Weighted clusters for a compass-type model on the bond-decorated diamond lattice

Spins 1/2 with Pauli matrices σ = (X, Y, Z) sit on the infinite diamond lattice with an extra site on every bond. Its 3D cell has six sites (A1, A2, B1 to B4), and B3(0,0,−1) is B3 shifted by (0,0,−1) cells. Each cell's eight bonds are equivalent, with K = 1: x-bonds A1–B2, A1–B3(0,0,−1), A2–B1(−1,0,0), A2–B4; y-bonds A1–B1, A1–B4(0,1,0), A2–B2, A2–B3.
H = Σ K σᵞᵢσᵞⱼ counts each bond once. Here γ is the bond's own axis. Bound the ground-state energy per site, e.

Bounds are rounded outwards (lower ones down, upper ones up). Gaps and percentages come from the printed numbers.

Let k be the mean of ⟨σᵞσᵞ⟩ over the bonds. Then e = (4/3)k. A symmetry that permutes the bonds' axes permutes X, Y and Z with them, by a rotation that includes time reversal if the permutation is odd. A site's half of its bonds splits by axis into anticommuting sums, with norms (1, 1) at A1 and (0.5, 0.5) at B1. Their squares add, so e ≥ −(1/3)√(1² + 1²) − (2/3)√(0.5² + 0.5²) ≥ −0.9429.

Any state bounds e from above. These repeat a unit along the given cell vectors, perhaps with commuting or disjoint gates on top, so that interval arithmetic can evaluate them on the infinite lattice.
optimized unit | repeated by | e ≤
six unentangled spins | (1,0,0) (0,1,0) (0,0,1) | −0.6666
six spins with 8 commuting gates exp(−iθSᶻSᶻ), one a bond, in local axes | (1,0,0) (0,1,0) (0,0,1) | −0.7813
one 12-site cluster | (1,0,0) (0,1,2) (0,1,0) | −0.7875
one 12-site cluster joined by two 4-site and two 2-site gates | (1,0,0) (0,1,2) (0,1,0) | −0.7885

For Anderson's cluster bound, spread one cell's total coupling, 8 for k, over the matching terms in a cluster, to make an operator W. Averaged over its symmetry copies, ⟨W⟩ = 6e in the ground state, so e ≥ λ/6 for its lowest eigenvalue λ. The weights can be tuned, and other terms added with weights that cancel over equivalent places, since neither changes that average. These are six of 44 clusters tried with tuned weights, each the best trade-off of bound and simplicity in its size range, except V, picked as a weaker contrast:
I, B1 with its two neighbours: B1, A1, A2(1,0,0)
II, a bond with three of its four neighbours and two further sites: A1, B2, A2, B1, B4(0,1,0), A2(1,0,0), A2(0,1,0)
III, A1 with its four neighbours and four further sites: A1, B1, B2, B3(0,0,−1), B4(0,1,0), A2, A2(1,0,0), A2(0,1,0), A2(0,0,−1)
IV, a bond with its four neighbours and five further sites: A1, B2, B3(0,0,−1), A2, B3, A2(0,0,−1), B1, B4(0,1,0), B2(0,0,−1), A2(1,0,0), A2(0,1,0)
V, B1 with its two neighbours and eight further sites: B1, A1, A2(1,0,0), B2, B2(1,0,0), B3(1,0,0), B3(0,0,−1), A2, A1(1,0,0), A2(0,0,−1), A1(1,0,1)
VI, A1 with its four neighbours and eight further sites: A1, B2, B3(0,0,−1), B1, B4(0,1,0), A2(0,0,−1), A2, A2(1,0,0), A2(0,1,0), B2(1,0,0), B2(0,1,0), B4(0,0,−1), B1(−1,0,−1)

The table has certified lower bounds on e, with the number of free weights in brackets. The gap is from a row's best bound to the best trial state's energy, relative to that energy's magnitude, 0.7885.
cluster | sites | bonds | equal weights | tuned weights | added pair terms | added four-site terms | gap | seconds
I | 3 | 2 | −0.9429 | none free | none free | not run | 20% | <0.1
II | 7 | 6 | −0.9056 | −0.8672 (3) | −0.8672 (18) | −0.8488 (68) | 7.6% | 0.6
III | 9 | 8 | −0.8921 | −0.8414 (1) | −0.8414 (4) | none free | 6.7% | 0.5
IV | 11 | 10 | −0.9804 | −0.8414 (4) | −0.8265 (37) | not run | 4.8% | 4
V | 11 | 10 | −0.8876 | −0.8465 (2) | −0.8465 (14) | not run | 7.4% | 1
VI | 13 | 12 | −0.9114 | −0.8366 (7) | not run | not run | 6.1% | 16
On IV, tuned weights close 72% of the gap from −0.9804 and added pair terms 7.8%. The 9 sites of III beat the 11 of V by 0.0051.

Number the sites of III from 1 to 9. Each row's terms share its weight evenly.
for | terms | equal weight | mean in a ground state of that W | tuned weight
k | 1–2, 1–3, 1–4, 1–5 | 4 | −0.517 | 5.9
k | 2–7, 3–6, 4–9, 5–8 | 4 | −0.822 | 2.1
Equal weights let k be −0.822 on 2–7 but −0.517 on the equivalent 1–2. Tuning gives these two terms the weights 0.53 and 1.5, and both means become −0.631 in a mixture of the tuned W's lowest states. With these rounded weights, interval Cholesky factorization proves W ≥ −5.0484, so e ≥ −0.8414.

The best lower bound is the table's entry for IV with added pair terms, whose certificate isn't printed. So −0.8265 ≤ e ≤ −0.7885, which is 0.1219 to 0.1599 below the unentangled state's −0.6666. Diagonalizing 12 sites with periods (1,0,0) (1,−1,1) (0,1,1) gives an uncertified −0.8036.